Carrying a lower bound's operators from one geometry to the next: one C=C bond and one lone pair of vinyl chloride with its C1–C2 bond stretched to 1.85 Å

Vinyl chloride (C₂H₃Cl, SMILES C=CCl, with its heavy atoms numbered from the left), with its C1–C2 bond stretched from 1.32 to 1.85 Å. We keep 6 electrons in 5 localized RHF/6-31G* orbitals, and freeze the other 26. Filled in the mean field: 1 = σ(C1–C2), 2 = p(Cl), 3 = π(C1–C2). Empty: 4 = π*(C1–C2), 5 = σ*(C1–C2).

Let a_p and b_p remove an up and a down electron from orbital p, and E_pq = a_p†a_q + b_p†b_q. Then H = Σ h_pq E_pq + ½ Σ (pq|rs) (E_pq E_rs − δ_qr E_ps) is defined by these rounded integrals, with h_pq = h_qp and (pq|rs) = (qp|rs) = (rs|pq). Any others are set to zero. That can drop small repulsion integrals, apart from their mean field, which we add to h. With that and the rounding, this H is only a model of the active space. Energies are in millihartree.
h11 = −2481, h22 = −1878, h33 = −1955, h44 = −1879, h55 = −1932, h15 = 98, h23 = −88, h24 = 59, h34 = 126
(11|11) = 595, (11|22) = 228, (11|33) = 428, (11|44) = 436, (11|55) = 563, (22|22) = 511, (22|33) = 220, (22|44) = 240, (22|55) = 227, (33|33) = 395, (33|44) = 409, (33|55) = 430, (44|44) = 441, (44|55) = 454, (55|55) = 579
(13|13) = 44, (14|14) = 22, (15|15) = 156, (23|23) = 7, (24|24) = 20, (34|34) = 149, (35|35) = 23, (45|45) = 32
(11|15) = −21, (11|23) = 3, (11|24) = −38, (11|34) = −15, (22|15) = −37, (22|23) = 12, (22|24) = 57, (22|34) = −51, (33|15) = −2, (33|23) = 2, (33|24) = −36, (44|15) = −9, (44|23) = 4, (44|24) = −38, (44|34) = −9, (55|15) = 7, (55|24) = −41, (55|34) = 8
(12|14) = −3, (12|35) = −3, (13|14) = −7, (13|25) = −5, (13|45) = 34, (14|35) = 22, (14|45) = −4, (15|23) = −22, (15|24) = −6, (15|34) = 118, (23|34) = −29, (24|34) = −7, (25|45) = −4

E₀ is the lowest energy of this finite-basis H for 6 electrons with total spin 0. ⟨H⟩ is linear in the moments γ_pq = ⟨E_pq⟩ and Γ(pq|rs) = ⟨E_pq E_rs⟩ − δ_qr γ_ps, the spin-free one- and two-electron reduced density matrices (RDMs). As H is real, we can take the state to be real, with γ_pq = γ_qp and Γ(pq|rs) = Γ(rs|pq) = Γ(qp|sr). Minimizing ⟨H⟩ over all values of the moments that meet a chosen set of necessary conditions is a semidefinite program, and gives a lower bound (the variational 2-RDM method, or bootstrap).

Our operators are the excitations E_pq, the triplet excitations M_pq = √6 b_p†a_q, the singlet pairs S_pq = b_q a_p + b_p a_q, the triplet pairs T_pq = √6 a_q a_p, the hole pairs S† and T†, and c_p = √2 a_p and c†. The square roots only clear fractions. Averaging a state over all directions of its spin leaves γ and Γ unchanged, so we always do so, for trial states too. Then γ and Γ determine the averages of our operators' products. Normal ordering gives
⟨E_pq†E_rs⟩ = δ_pr γ_qs + Γ(qp|rs)
⟨M_pq†M_rs⟩ = 3δ_pr γ_qs − Γ(qp|rs) − 2Γ(qs|rp)
⟨S_pq†S_rs⟩ = Γ(pr|qs) + Γ(ps|qr)
For holes, add 2δ_pq w_rs + 2δ_rs w_pq − δ_ps w_rq − δ_rq w_ps to each Γ(pq|rs), where w = δ − γ.

The N-representability conditions that we impose are:
- Sum rules, two for the number of electrons and one for the total spin: Σ γ_pp = 6, Σ_r Γ(pq|rr) = 5γ_pq and Σ_r Γ(pr|rq) = −γ_pq.
- Box bounds: 0 ≤ γ_pp ≤ 2, 0 ≤ Γ(pp|qq) ≤ 4, and any other γ is within ±1 and Γ within ±2.
- ⟨A†A⟩ ≥ 0 for each single operator A above.
- The square O†O has ⟨O†O⟩ ≥ 0 for every real combination O of the operators in a chosen basis, so that their moment matrix ⟨A†B⟩ is positive semidefinite. It has a block for each type of operator, and the constant 1 counts as type E. Complete blocks give the P (S, T), Q (S†, T†) and G (E, M) conditions.

This H is small enough to diagonalize, so we do that first. To make a trial state, we take the main kets of the exact lowest state, and optimize and round their amplitudes. This trial state, which we don't normalize, gives an upper bound. In its kets, pq creates the singlet pair a_p†b_q† + a_q†b_p†, and pp creates a_p†b_p†.
ψ = 100|11 22 33⟩ − 34|11 22 44⟩ − 12|22 33 55⟩ + 7|22 44 55⟩ + 6|13 22 45⟩ − 4|11 23 44⟩ − 3|11 22 34⟩ − 3|11 22 55⟩ + 3|11 24 33⟩ − 3|15 22 34⟩ + 2|15 22 33⟩
Its energy is U ≈ −7825.846, and its correlation energy, counted from its first ket, is 101. The orbitals hold 1.94, 2.00, 1.77, 0.24 and 0.06 electrons, each rounded separately. By the gap we mean U minus the lower bound, and by a gain or loss a rise or fall of the lower bound. We also solve with complete blocks beforehand, and use that bound and E₀ to judge our progress and decide when to stop.

We start from the 64 operators that come nearest to annihilating ψ, and add 7 by a quick search that, after each solve, takes the candidate with the highest estimated gain per operator. That gives this basis:
Block E: all but the constant, E11, E22, E31, E32, E33, E41, E42, E52 and E54
Block M: all but M32, M34, M41, M42, M43, M51, M52, M53 and M54
Block S: all but S11, S12, S13, S22, S23 and S33
Block S†: all but S35†, S45† and S55†
Block T: T15, T25, T34, T35, T45
Block T†: all but T35† and T45†
Block c: c4, c5
Block c†: c1†, c2†, c3†
The bound is then −7886.2.

At each step we look for single operators or small groups that would rule out the current minimizer, and shortlist them, mainly by cheap estimates that use ψ. We try each candidate by solving again, and keep the one that raises the bound most per operator. Those that we show or work through are picked afterwards: the winner, and a sample that favours large gains and violations. Choices are made before rounding, and ties or very near ties are broken arbitrarily. Gains, losses and computed bounds follow from the rounded gaps, so a very small gain or loss shows as zero. Moments, matrix entries, weights and other diagnostics are each rounded from unrounded values, so they can disagree in the last digits, or show as zero when small. Numbers are computed in floating point unless they are called proved. Proved bounds are rounded outwards, and the windows between them come from the printed numbers, as do percentages. By the minimizer we mean the optimal moments, taken near their analytic centre if they aren't unique.

The dual solution is a certificate: it writes ⟨H⟩ as the bound plus nonnegative terms, such as weighted squares. A term's slack is its value in ψ, so the slacks add up to the gap and show where the bound, or ψ, falls short. In a tight certificate, an operator's square can therefore have a large weight only if the operator nearly annihilates ψ. A certificate's split into squares isn't unique, so squares that we quote in different places can come from different splits. If a square averages to −v at the minimizer, forcing it up to zero should raise the bound by about kv²/2, where k is its stiffness. A new operator often gains more than that, since it allows other squares too. One extra solve gives the stiffness of every square: 1/k = gᵀ(∇²Φ)⁻¹g, where g is the gradient of that average with respect to the independent moments, and Φ = −μ Σ log det is the interior-point solver's barrier, summed over the blocks and scalar inequalities, at the central path's point with μ = gap/200. These estimates can be a poor guide, so we leave them out at steps where box bounds account for much of the gap, and out of a step's table, or its set of worked examples, if that has an estimate far above the gap.

Step 1. The gap is 60.4. We try 32 candidates, and show 11.
Terms with most slack, taking at most one from each block: the square of E15 + 0.36 E34 + 0.35 E43 + 0.32 E51 + … with weight 253 has 21; the square of S35 + 0.76 S14 + 0.13 S25 + 0.09 S45 with weight 43 has 5; the square of S11† + 0.31 S33† + 0.14 S44† + 0.13 S23† + … with weight 59 has 4.4.
(a) The minimizer has Γ(13|45) = −0.54 (−0.12 in ψ; coefficient 68 in ⟨H⟩, counting every term with this moment), γ33 = 1.72, γ44 = 0.28, Γ(13|31) = −1.72 and Γ(45|54) = −0.15. For O = E13 + 0.9 E54,
⟨O†O⟩ = [γ33 + Γ(13|31)] + 0.81[γ44 + Γ(45|54)] + 1.8Γ(13|45) = 0.00 + 0.11 − 0.97 = −0.86, against 0.051 in ψ.
Adding E54 would give the enlarged matrix the lowest eigenvalue −0.49, whose eigenvector's square has stiffness 190, which suggests a gain of 23. It gains 27.0.
(b) The minimizer has Γ(15|34) = −0.48 (−0.22 in ψ; coefficient 236 in ⟨H⟩), Γ(14|35) = −0.53 (−0.05 in ψ; coefficient 44 in ⟨H⟩), Γ(14|41) = −0.09 (−0.23 in ψ; coefficient 22 in ⟨H⟩), Γ(11|44) = 0.46, Γ(33|55) = 0.18 and Γ(35|53) = 0.03. For O = M14 − 0.3 M53,
⟨O†O⟩ = [3γ44 − 2Γ(11|44) − Γ(14|41)] + 0.09[3γ33 − 2Γ(33|55) − Γ(35|53)] + 0.6[Γ(14|35) + 2Γ(15|34)] = 0.01 + 0.43 − 0.89 = −0.45, against 0.24 in ψ.
Adding M53 would give eigenvalue −0.50 and stiffness 60, so we expect 7.5. It gains 12.3.
(c) The minimizer has γ11 = 1.85 and γ55 = 0.15. For O = E45 + 0.9 E31,
⟨O†O⟩ = [γ55 + Γ(45|54)] + 0.81[γ11 + Γ(13|31)] + 1.8Γ(13|45) = 0.00 + 0.11 − 0.97 = −0.86, against 0.051 in ψ.
Adding E31 would give eigenvalue −0.48 and stiffness 190, so we expect 22. It gains 24.8.
Gains from other candidates: the constant → 0.7; E22 → 0.7; E41 → 3.7; M51 → 4.8; S11 and S33 → 15.5; S13 → 17.2; T14 → 19.3; T35† → 20.7.
We keep E54, which moves an electron from π*(C1–C2) to σ*(C1–C2). To see why E13 and E54 go together, note that E13|13 22 45⟩ = 2 E54|11 22 44⟩ and E13|15 22 34⟩ = −E54|11 22 44⟩. In ψ, |13 22 45⟩, |15 22 34⟩ and |11 22 44⟩ have amplitudes 6, −3 and −34, so they cancel in E13 + 0.44 E54. Its square averages to 0.0082 in ψ, against 0.064 for E13 alone. The new certificate has E54 in the square of E13 + 0.39 E54 + 0.26 E45 + 0.19 E14 + …, with weight 87, and its cross terms with E54 supply all of the coefficient 68 of Γ(13|45) in ⟨H⟩.

Step 2. The gap is 33.4. We try 31 candidates.
Terms with most slack: the square of E15 + 0.47 E34 + 0.31 E43 + 0.29 E51 + … with weight 271 has 10; the square of S11† + 0.2 S33† + 0.1 S44† − 0.1 S23† + … with weight 71 has 5.
As a check, we then solve for each operator not yet in block E, with these gains: the constant → 0.4; E11 → 0.4; E22 → 0.4; E31 → 0.5; E32 → 0.5; E33 → 0.3; E41 → 2.6; E42 → 1.3; E52 → 0.1.
And for each not yet in block M: M32 → 0.1; M34 → 0.2; M41 → 2.1; M42 → 0.0; M43 → 5.0; M51 → 6.4; M52 → 0.0; M53 → 2.5; M54 → 0.1.
And for each not yet in block S: S11 → 5.4; S12 → 0.0; S13 → 6.1; S22 → 0.0; S23 → 0.1; S33 → 1.4.
And for each not yet in block S†: S35† → 0.2; S45† → 7.3; S55† → 12.7.
And for each not yet in block T†: T35† → 0.4; T45† → 0.1.
The best of these is also the best of our candidates. We keep S55†, which puts a singlet pair into σ*(C1–C2). Note that S11†|22 33 55⟩ = S55†|11 22 33⟩. These kets have amplitudes −12 and 100 in ψ, so they cancel in S11† + 0.12 S55†. Its square averages to 0.0033 in ψ, against 0.066 for S11† alone. The new certificate has S55† in the square of S11† + 0.22 S33† + 0.16 S55† − 0.1 S24† + …, with weight 80, and its cross terms with S55† supply 50 of the coefficient 156 of Γ(15|15) in ⟨H⟩.

Step 3. The gap is 20.71. We try 30 candidates, and show 9.
add | lowest eigenvector of the enlarged matrix | eigenvalue −v | eigenvector's square in ψ | k | kv²/2 | gain
E11, E33 | 0.5 E55 − 0.5 E44 − 0.5 E33 + 0.4 E11 + … | −0.050 | 0.0064 | 590 | 0.74 | 1.32
E22 | 0.9 E34 − 0.3 E24 + 0.3 E43 + 0.08 E22 + … | −0.018 | 0.026 | 1700 | 0.28 | 0.54
E31 | 0.8 E25 + 0.4 E45 + 0.4 E31 + 0.3 E21 + … | −0.032 | 0.0088 | 120 | 0.06 | 0.35
E33 | 0.9 E34 − 0.4 E24 + 0.3 E43 + 0.08 E33 + … | −0.019 | 0.027 | 1600 | 0.29 | 0.59
E41 | 0.8 E35 + 0.4 E21 + 0.4 E14 + 0.2 E41 + … | −0.036 | 0.042 | 110 | 0.07 | 1.03
M34, M43 | 0.7 M15 + 0.6 M34 − 0.3 M43 − 0.2 M23 + … | −0.29 | 0.11 | 79 | 3.3 | 4.40
M53 | M14 − 0.2 M53 + 0.2 M35 − 0.06 M25 + … | −0.19 | 0.066 | 140 | 2.5 | 2.36
S13 | 0.9 S45 + 0.3 S13 + 0.05 S25 + … | −0.18 | 0.068 | 180 | 2.9 | 3.69
S45† | 0.9 S13† + 0.3 S45† − 0.2 S12† + 0.1 S25† + … | −0.24 | 0.060 | 5.2 | 0.15 | 9.69
We keep S45†, which puts a singlet pair into π*(C1–C2) and σ*(C1–C2). Note that S13†|13 22 45⟩ = −2 S45†|11 22 33⟩ and S13†|15 22 34⟩ = S45†|11 22 33⟩. In ψ, |13 22 45⟩, |15 22 34⟩ and |11 22 33⟩ have amplitudes 6, −3 and 100, so they cancel in S13† + 0.15 S45†. Its square averages to 0.0039 in ψ, against 0.047 for S13† alone. The new certificate has S45† in the square of S13† + 0.19 S45† + 0.18 S25† − 0.08 S14†, with weight 108, and its cross terms with S45† supply 40 of the coefficient 44 of Γ(14|35) in ⟨H⟩.

With 3 operators added, the gap is 11.02. We stop here, and accept this gap against the 5.18 that complete blocks would leave. We try removing each operator in turn, and drop 32 that add little. We keep these, with a gap of 11.48:
Block E: all but the constant, E11, E12, E22, E31, E32, E33, E41, E42 and E52
Block M: M11, M21, M23, M25, M31, M33, M35, M44, M45
Block S†: all but S35†
Block T†: T23†, T24†, T34†

The sum-of-squares certificate for the conditions that we chose, rounded to rational numbers and verified in exact arithmetic, proves E₀ ≥ −7837.33. These are some of its main squares:
weight | operator | slack
248 | E15 + 0.43 E34 + 0.3 E43 + 0.19 E51 + … | 1.6
110 | S13† + 0.19 S45† + 0.18 S25† + 0.12 S12† + … | 0.6
99 | S11† + 0.15 S55† + 0.11 S33† − 0.07 S15† + … | 0.6
55 | S33† + 0.33 S44† + 0.24 S24† + 0.15 S34† + … | 0.6
Note that E15|13 22 45⟩ = −E43|11 22 33⟩ and E15|15 22 34⟩ = 2 E43|11 22 33⟩. In ψ, |13 22 45⟩, |15 22 34⟩ and |11 22 33⟩ have amplitudes 6, −3 and 100, so they cancel in E15 + 0.12 E43. Its square averages to 0.032 in ψ, against 0.059 for E15 alone.

With the trial state, we have proved −7837.33 ≤ E₀ ≤ −7825.84, a window of 11.49, or 11% of ψ's correlation energy. Our earlier diagonalization gave E₀ ≈ −7826.81, so the lower bound is off by 10.52 and the upper by 0.97.

The next geometry: two empty orbitals and three lone pairs of vinyl chloride with its C1–C2 bond stretched to 2.65 Å. The orbitals are now 1 = sp(C2), 2 = pz(Cl), 3 = pz(C1), 4 = p(C1), 5 = pz(C2). We number each geometry's orbitals to match the last as well as we can, by their names, integrals and mean-field density, and carry each operator over by those numbers. H now has these integrals:
h11 = −2169, h22 = −1828, h33 = −1563, h44 = −1698, h55 = −1853, h14 = −39, h23 = −22, h25 = −100, h35 = −48
(11|11) = 623, (11|22) = 265, (11|33) = 248, (11|44) = 319, (11|55) = 506, (22|22) = 494, (22|33) = 141, (22|44) = 161, (22|55) = 317, (33|33) = 523, (33|44) = 499, (33|55) = 201, (44|44) = 611, (44|55) = 246, (55|55) = 557
(12|12) = 5, (13|13) = 5, (14|14) = 47, (15|15) = 66, (25|25) = 47, (34|34) = 31, (35|35) = 15, (45|45) = 6
(11|14) = 89, (11|23) = 11, (11|25) = 72, (11|35) = 36, (22|14) = 30, (22|23) = −2, (22|25) = −60, (22|35) = 23, (33|14) = −59, (33|23) = −5, (33|25) = 17, (33|35) = −52, (44|14) = −68, (44|23) = −3, (44|25) = 25, (44|35) = −42, (55|14) = 81, (55|23) = 12, (55|25) = 73, (55|35) = 46
(12|13) = 3, (12|15) = 17, (12|45) = 4, (13|15) = 12, (13|34) = −8, (13|45) = 4, (14|23) = 4, (14|25) = 15, (14|35) = 20, (15|24) = 3, (15|45) = 17, (23|25) = 5, (23|35) = 2, (25|35) = 7, (34|45) = −4

As before, we first diagonalize H, solve with complete blocks, and make a trial state:
ψ = 50|11 22 35⟩ − 48|14 22 35⟩ + 44|11 22 33⟩ − 21|15 22 34⟩ − 14|14 22 33⟩ − 11|11 22 55⟩ − 7|22 35 44⟩ − 6|11 22 44⟩ + 6|14 22 55⟩ + 4|11 23 55⟩ − 4|22 33 44⟩ + 4|22 44 55⟩ + 2|13 24 55⟩
Its energy is U ≈ −6962.189. The orbitals hold 1.48, 2.00, 1.14, 0.53 and 0.86 electrons, each rounded separately.

With the same 42 operators, the bound is −7519 and the gap is 557. This is what removing some of them would lose, for the last H and for this one:
operator | loss before | loss now
E13 | 42.8 | 55
E24 | 23.6 | 244
E35 | 1.63 | 68
E53 | 1.78 | 67
M44 | 0.69 | 5
S12† | 0.55 | 275

In tables, O combines the new operators, and perhaps some already in the basis, so that its square has a negative average at the minimizer.

Steps 1 and 2, showing only what we keep:
step | gap | add | O | ⟨O†O⟩ | in ψ | gain
1 | 557 | E33 | E14 − E33 + 0.7 E55 | −4.2 | 2.1 | 215
2 | 342 | 1 | E44 − 0.9 E35 − 0.7 E53 − 1 | −1.2 | 3.2 | 271

Step 3. The gap is 70.7. We try 36 candidates, and show 9.
Slack in each block or other part of the certificate, leaving out any that rounds to zero: box bounds 36, single operators 1, E 18, M 2, S† 14.
Terms with most slack: 10(2 + Γ(23|25)) has 20; 8.0(2 − Γ(13|24)) has 16; the square of S11† + 0.26 S14† + 0.17 S44† + 0.15 S55† + … with weight 70 has 7.
The off-diagonal moments that lower the minimizer's energy most, relative to ψ, are Γ(23|25) = −2 (0.00 in ψ; coefficient 10 in ⟨H⟩), Γ(14|35) = −0.79 (−0.38 in ψ; coefficient 40 in ⟨H⟩), γ35 = 0.47 (0.31 in ψ; coefficient −96 in ⟨H⟩) and Γ(14|23) = −1.95 (0.00 in ψ; coefficient 8 in ⟨H⟩).
add | O | ⟨O†O⟩ | in ψ | gain
E32 | E25 + 0.8 E32 | −2.7 | 0.55 | 34.6
E41 | E23 + 0.6 E41 | −1.7 | 0.65 | 25.7
E42 | E13 − 0.8 E42 | −1.8 | 1.6 | 15.5
E52 | E23 + 0.7 E52 | −2.1 | 0.57 | 22.9
M32 | M25 − 0.8 M32 | −8.2 | 1.7 | 19.6
M52 | M23 − 0.7 M52 | −6.4 | 1.7 | 18.9
S22, S35 | S35 + 0.7 S22 | −2.4 | 3.4 | 8.8
S35† | S22† + 0.9 S35† | −6.1 | 1.2 | 27.6
T12† | T12† − 0.8 T34† | −5.4 | 1.3 | 15.0
We keep E32, which moves an electron from pz(Cl) to pz(C1). The new certificate has E32 in the square of E44 − 0.83 E25 − 0.11 E32 − 1.29 + …, with weight 54, and its cross terms with E32 supply all of the coefficient 10 of Γ(23|25) in ⟨H⟩.

Step 4. The gap is 36.1. We try 36 candidates, and show 9.
Terms with most slack: the square of S11† + 0.26 S14† + 0.17 S44† + 0.15 S55† + … with weight 71 has 7; the square of E13 − 0.74 E43 + 0.55 E51 + 0.48 E45 + … with weight 22 has 6.
(a) The minimizer has γ55 = 0.651 (0.86 in ψ), Γ(14|25) = −0.29 (0.01 in ψ; coefficient 30 in ⟨H⟩), γ11 = 1.53, γ14 = −0.39, γ25 = −0.07, Γ(14|41) = 0.23 and Γ(25|52) = −0.636. For O = E25 + 0.2 E41 + 0.1,
⟨O†O⟩ = [γ55 + Γ(25|52)] + 0.04[γ11 + Γ(14|41)] + 0.01 + 0.4Γ(14|25) + 0.2γ25 + 0.04γ14 = 0.015 + 0.070 + 0.010 − 0.116 − 0.014 − 0.016 = −0.051, against 0.060 in ψ.
Adding E41 would give eigenvalue −0.12 and stiffness 370, so we expect 2.7. It gains 10.9.
(b) The minimizer has Γ(11|44) = 0.47, Γ(14|35) = −0.80, Γ(15|34) = 0.021, Γ(33|55) = 0.632 and Γ(35|53) = 0.591. For O = M35 − 0.2 M41,
⟨O†O⟩ = [3γ55 − 2Γ(33|55) − Γ(35|53)] + 0.04[3γ11 − 2Γ(11|44) − Γ(14|41)] + 0.4[Γ(14|35) + 2Γ(15|34)] = 0.098 + 0.137 − 0.303 = −0.068, against 0.23 in ψ.
Adding M41 would give eigenvalue −0.47 and stiffness 35, so we expect 3.9. It gains 4.3.
(c) The minimizer has Γ(13|15) = −0.35 (0.01 in ψ; coefficient 24 in ⟨H⟩), Γ(13|31) = −0.80, Γ(13|51) = −0.39, Γ(15|15) = −0.14 and Γ(15|51) = −0.63. For O = E15 + 0.5 E31 + 0.3 E51,
⟨O†O⟩ = [γ55 + Γ(15|51)] + 0.25[γ11 + Γ(13|31)] + 0.09[γ11 + Γ(15|51)] + Γ(13|15) + 0.6Γ(15|15) + 0.3Γ(13|51) = 0.02 + 0.18 + 0.08 − 0.35 − 0.08 − 0.12 = −0.27, against 0.23 in ψ.
Adding E31 would give eigenvalue −0.27 and stiffness 140, so we expect 5.1. It gains 7.1.
Gains from other candidates: M15, M24 and M51 → 3.5; S44 and S55 → 0.4; S35† → 8.1; T12†, T15† and T45† → 3.3; T12† and T45† → 2.6; T14† → 1.7.
We keep E41, which moves an electron from sp(C2) to p(C1).

Step 5. The gap is 25.15. We try 23 candidates, and show 8.
(a) The minimizer has Γ(11|33) = 2.24 (1.74 in ψ) and Γ(45|45) = 0.13 (0.01 in ψ; coefficient 6 in ⟨H⟩). For A = M54, B = M13, C = M45 and D = M15,
⟨A†A⟩ = 3γ44 − 2Γ(44|55) − Γ(45|54) = 0.34
⟨A†B⟩ = −Γ(13|45) − 2Γ(15|43) = −0.19, ⟨B†B⟩ = 3γ33 − 2Γ(11|33) − Γ(13|31) = 0.17
⟨A†C⟩ = −3Γ(45|45) = −0.40, ⟨B†C⟩ = −Γ(13|54) − 2Γ(14|53) = −0.05, ⟨C†C⟩ = 3γ55 − 2Γ(44|55) − Γ(45|54) = 0.92
⟨A†D⟩ = −3Γ(15|45) = 0.04, ⟨B†D⟩ = 3γ35 − 2Γ(11|35) − Γ(13|51) = 0.10, ⟨C†D⟩ = −2Γ(14|55) − Γ(15|54) = 0.56, ⟨D†D⟩ = 3γ55 − 2Γ(11|55) − Γ(15|51) = 0.81
So O = A + 0.9B + 0.7C − 0.5D has ⟨O†O⟩ = −0.36, against 1.1 in ψ.
Adding M13, M15 and M54 would give eigenvalue −0.37 and stiffness 8.3, so we expect 0.57. They gain 0.62, and separately they gain 0.00, 0.15 and 0.00.
(b) The minimizer has Γ(13|15) = −0.28 (0.01 in ψ; coefficient 24 in ⟨H⟩) and γ11 = 1.61 (1.48 in ψ). For A = S11†, B = S35† and C = S55†,
⟨A†A⟩ = 4 − 4γ11 + 2Γ(11|11) = 0.11
⟨A†B⟩ = 2Γ(13|15) = −0.55, ⟨B†B⟩ = 2 − γ33 − γ55 + Γ(33|55) + Γ(35|53) = 1.19
⟨A†C⟩ = 2Γ(15|15) = −0.24, ⟨B†C⟩ = −2γ35 + 2Γ(35|55) = −0.98, ⟨C†C⟩ = 4 − 4γ55 + 2Γ(55|55) = 1.36
So O = A + 0.7B + 0.5C has ⟨O†O⟩ = −0.66, against 0.30 in ψ.
Adding S35† would give eigenvalue −0.50 and stiffness 31, so we expect 3.9. It gains 6.27.
Gains from other candidates: E31 → 3.04; E52 → 1.46; M15 → 0.15; M15, M51 and M54 → 1.19; M41 → 2.95; S35 and S55 → 1.37.
We keep S35†, which puts a singlet pair into pz(C1) and pz(C2).

With 5 operators added, the gap is 18.88. We stop here, and accept this gap against the 9.30 that complete blocks would leave. We try removing each operator in turn, and drop 13 that add little. We keep these, with a gap of 19.29:
Complete blocks: S†
Block E: all but E11, E12, E22, E31, E32, E42 and E52

The sum-of-squares certificate for the conditions that we chose, rounded to rational numbers and verified in exact arithmetic, proves E₀ ≥ −6981.48. These are some of its main squares:
weight | operator | slack
195 | E44 + 0.89 E33 − 0.59 E14 − 1.63 + … | 2.1
67 | S11† + 0.19 S55† + 0.17 S14† + 0.09 S44† + … | 1.0
51 | E21 + 0.54 E15 + 0.35 E54 + 0.23 E24 + … | 1.6
24 | E13 − 0.79 E43 + 0.44 E45 − 0.27 E34 + … | 3.1
Note that S11†|22 35 44⟩ = −S14†|14 22 35⟩. These kets have amplitudes −7 and −48 in ψ, so they cancel in S11† + 0.15 S14†. Its square averages to 0.0046 in ψ, against 0.035 for S11† alone.

With the trial state, we have proved −6981.48 ≤ E₀ ≤ −6962.18, a window of 19.30. Our earlier diagonalization gave E₀ ≈ −6963.13, so the lower bound is off by 18.35 and the upper by 0.95.

The next geometry: two empty orbitals and three lone pairs of vinyl chloride with its C1–C2 bond stretched to 3.25 Å. H now has these integrals:
h11 = −2061, h22 = −1787, h33 = −1443, h44 = −1556, h55 = −1797, h14 = −29, h23 = −8, h25 = −94, h35 = −14
(11|11) = 647, (11|22) = 271, (11|33) = 187, (11|44) = 223, (11|55) = 525, (22|22) = 494, (22|33) = 121, (22|44) = 132, (22|55) = 320, (33|33) = 543, (33|44) = 517, (33|55) = 155, (44|44) = 632, (44|55) = 179, (55|55) = 571
(12|12) = 5, (14|14) = 12, (15|15) = 71, (25|25) = 47, (34|34) = 32
(11|14) = 53, (11|23) = 3, (11|25) = 75, (11|35) = 10, (22|14) = 17, (22|25) = −60, (22|35) = 6, (33|14) = −31, (33|25) = 11, (33|35) = −15, (44|14) = −38, (44|25) = 15, (44|35) = −13, (55|14) = 45, (55|23) = 3, (55|25) = 75, (55|35) = 12
(12|15) = 17, (12|45) = 2, (13|15) = 3, (13|34) = −3, (14|25) = 8, (14|35) = 2, (15|24) = 2, (15|34) = −2, (15|45) = 8, (25|35) = 2

As before, we first diagonalize H, solve with complete blocks, and make a trial state:
ψ = 50|14 22 35⟩ + 24|15 22 34⟩ − 21|11 22 35⟩ − 5|11 22 33⟩ + 4|14 22 33⟩ + 3|22 35 44⟩ − 2|13 24 55⟩
Its energy is U ≈ −6647.866. The orbitals hold 1.10, 2.00, 1.01, 0.90 and 1.00 electrons, each rounded separately.

With the same 34 operators, the bound is −6662.59 and the gap is 14.72. This is what removing some of them would lose, for the last H and for this one:
operator | loss before | loss now
E33 | 403 | 556
E44 | 477 | 580
E45 | 4.91 | 0.80
E55 | 23.0 | 16.2
S14† | 12.4 | 14.11
S22† | 328 | 336
S24† | 5.72 | 6.21
S33† | 18.6 | 41.2
S44† | 11.2 | 42.8

We add nothing here, and accept this gap against the 7.47 that complete blocks would leave. We try removing each operator in turn, but drop none.

The sum-of-squares certificate for the conditions that we chose, rounded to rational numbers and verified in exact arithmetic, proves E₀ ≥ −6662.60. These are some of its main squares:
weight | operator | slack
267 | E44 + 0.94 E33 − 0.26 E14 − 1.73 + … | 1.7
74 | S11† + 0.21 S55† + 0.15 S14† + 0.08 S25† + … | 0.9
11 | S33† + 0.67 S44† − 0.14 S14† − 0.03 S35† + … | 0.9
4.1 | E13 − 0.77 E43 + 0.22 E45 + 0.11 E34 + … | 3.5

With the trial state, we have proved −6662.60 ≤ E₀ ≤ −6647.86, a window of 14.74. Our earlier diagonalization gave E₀ ≈ −6648.91, so the lower bound is off by 13.69 and the upper by 1.05.

Here is a summary, with the gap that each H has if we give it the final basis, or complete blocks:
C1–C2 in Å | gap at first | added | dropped | kept | gap then | with the final basis | with complete blocks
1.85 | 60.4 | 3 | 32 | 42 | 11.48 | 12.27 | 5.18
2.65 | 557 | 5 | 13 | 34 | 19.29 | 19.29 | 9.30
3.25 | 14.72 | 0 | 0 | 34 | 14.72 | 14.72 | 7.47